15 particles with the Coulomb repulsion 1/r in a periodic 2D cell

15 identical classical particles lie in a periodic cell of area 15, which is a 1 : √3 rectangle. They and their images interact by v(r) = 1/r, in a uniform neutralizing background. Enclose e₀, the least value of the energy per particle e.

Bounds, including those on the frustration, are rounded outwards (lower ones down, upper ones up). Gaps come from the printed bounds.

The edges are 2.943, 5.097, and the wave exp(2πik·x) with indices (n₁ n₂) has k² = q/25.981, where q = 3n₁² + n₂². Take Ewald's split v = s + w with s = erfc(√π r)/r, and let a hat denote the Fourier transform. Then e = b + ½ Σ s(r) + ½ Σ m ŵ(k). The first sum is over a particle's partners and images, averaged over particles, and the second over k ≠ 0, with m = |Σ exp(2πik·x)|²/225. The constant is b = [−ŝ(0) − w(0)]/2 = −2. Both sums are nonnegative, and a particle's own images give 5.52×10⁻¹⁴, so e₀ ≥ −2.0000.

A Bravais lattice fits if its reciprocal basis has integer indices with determinant ±15. The best found are:
basis | q | first three r (partners) | ½ Σ s | ½ Σ m ŵ | e, at most
(3 0) (1 5) | 27, 28 | 1.019 (2), 1.038 (2), 1.193 (2) | 0.0217 | 0.0217 | −1.9566
(0 5) (3 2) | 25, 31 | 0.981 (2), 1.092 (2), 1.177 (2) | 0.0226 | 0.0226 | −1.9548
(0 5) (3 1) | 25, 28 | 0.981 (2), 1.038 (2), 1.287 (2) | 0.0242 | 0.0242 | −1.9516
(0 5) (3 0) | 25, 27 | 0.981 (2), 1.019 (2), 1.415 (4) | 0.0252 | 0.0252 | −1.9496
None of 304 numerical descents beats the first.

Following Delsarte and Yudin, move a function g(x) = Σ g_k cos(2πk·x)/15 from the first sum to the second. Both stay nonnegative if g lies below s summed over images and g_k ≥ −ŵ(k), and the bound rises by [g₀ − g(0)]/2. Linear programs find g, and Taylor bounds on boxes prove the inequality. Gaps are relative to the 0.0434 between b and the upper bound. Unused waves have g_k = 0, so their ½ Σ m ŵ is dropped, which is listed for the best trial on the same scale. The relaxed (dual) optimum can give an unused wave an impossible m ≤ −0.002, and the first with k² < 5.5 is named.
q up to | waves | lower bound | gap | dropped | violated | seconds
7 | 14 | −1.9943 | 87% | 50% | m(0 3) = −0.62 | 0.2
16 | 32 | −1.9821 | 59% | 50% | m(1 4) = −0.23 | 0.2
28 | 56 | −1.9697 | 30% | 5.4% | m(3 4) = −0.049 | 0.2
57 | 106 | −1.9595 | 6.7% | under 0.1% | m(3 6) = −0.26 | 0.3
84 | 160 | −1.9590 | 5.5% | under 0.1% | m(2 9) = −0.10 | 0.9
129 | 238 | −1.9589 | 5.3% | under 0.1% | m(5 8) = −0.072 | 1.3
So −1.9589 ≤ e₀ ≤ −1.9566.

Some waves of the best certificate, with m averaged over those related by symmetry (uncertified; 0 means zero within the solvers' tolerance):
indices | number | q | k | ŵ | ŵ + g_k | m, relaxed | m, trial
(0 1) | 2 | 1 | 0.196 | 3.17 | 3.24 | 0 | 0
(1 0) | 2 | 3 | 0.340 | 1.16 | 1.20 | 0 | 0
(0 2) | 2 | 4 | 0.392 | 0.829 | 0.857 | 0 | 0
(1 3) | 4 | 12 | 0.680 | 0.130 | 0.117 | 0 | 0
(2 1) | 4 | 13 | 0.707 | 0.108 | 0.0927 | 0 | 0
(0 4) | 2 | 16 | 0.785 | 0.0627 | 0.0428 | 0 | 0
(2 2) | 4 | 16 | 0.785 | 0.0627 | 0.0436 | 0 | 0
(1 4) | 4 | 19 | 0.855 | 0.0375 | 0.0210 | 0 | 0
(2 3) | 4 | 21 | 0.899 | 0.0269 | 0.00996 | 0 | 0
(0 5) | 2 | 25 | 0.981 | 0.0142 | 0.00028 | 0 | 0
(3 0) | 2 | 27 | 1.019 | 0.0104 | 0 | 0.16 | 1
(1 5) | 4 | 28 | 1.038 | 0.00892 | 0 | 0.34 | 0.50
(2 4) | 4 | 28 | 1.038 | 0.00892 | 0 | 0.26 | 0
(3 1) | 4 | 28 | 1.038 | 0.00892 | 0 | 0.18 | 0
(3 2) | 4 | 31 | 1.092 | 0.00566 | 0 | 0.27 | 0
(0 6) | 2 | 36 | 1.177 | 0.00269 | 0 | 0.24 | 0
(3 3) | 4 | 36 | 1.177 | 0.00269 | 0 | 0.047 | 0
(2 5) | 4 | 37 | 1.193 | 0.00233 | 0 | 0.24 | 0.50
(1 6) | 4 | 39 | 1.225 | 0.00174 | 0.00013 | 0 | 0
(3 4) | 4 | 43 | 1.286 | 0.000980 | 0.00052 | 0 | 0
Over all waves, and from unrounded values, the trial's ½ Σ (ŵ + g_k) m is 1% of the gap, and its pairs' s − g is the rest.

The infinite triangular crystal has e = −1.96052. This cell provably frustrates it, by between 0.0016 and 0.0040 per particle.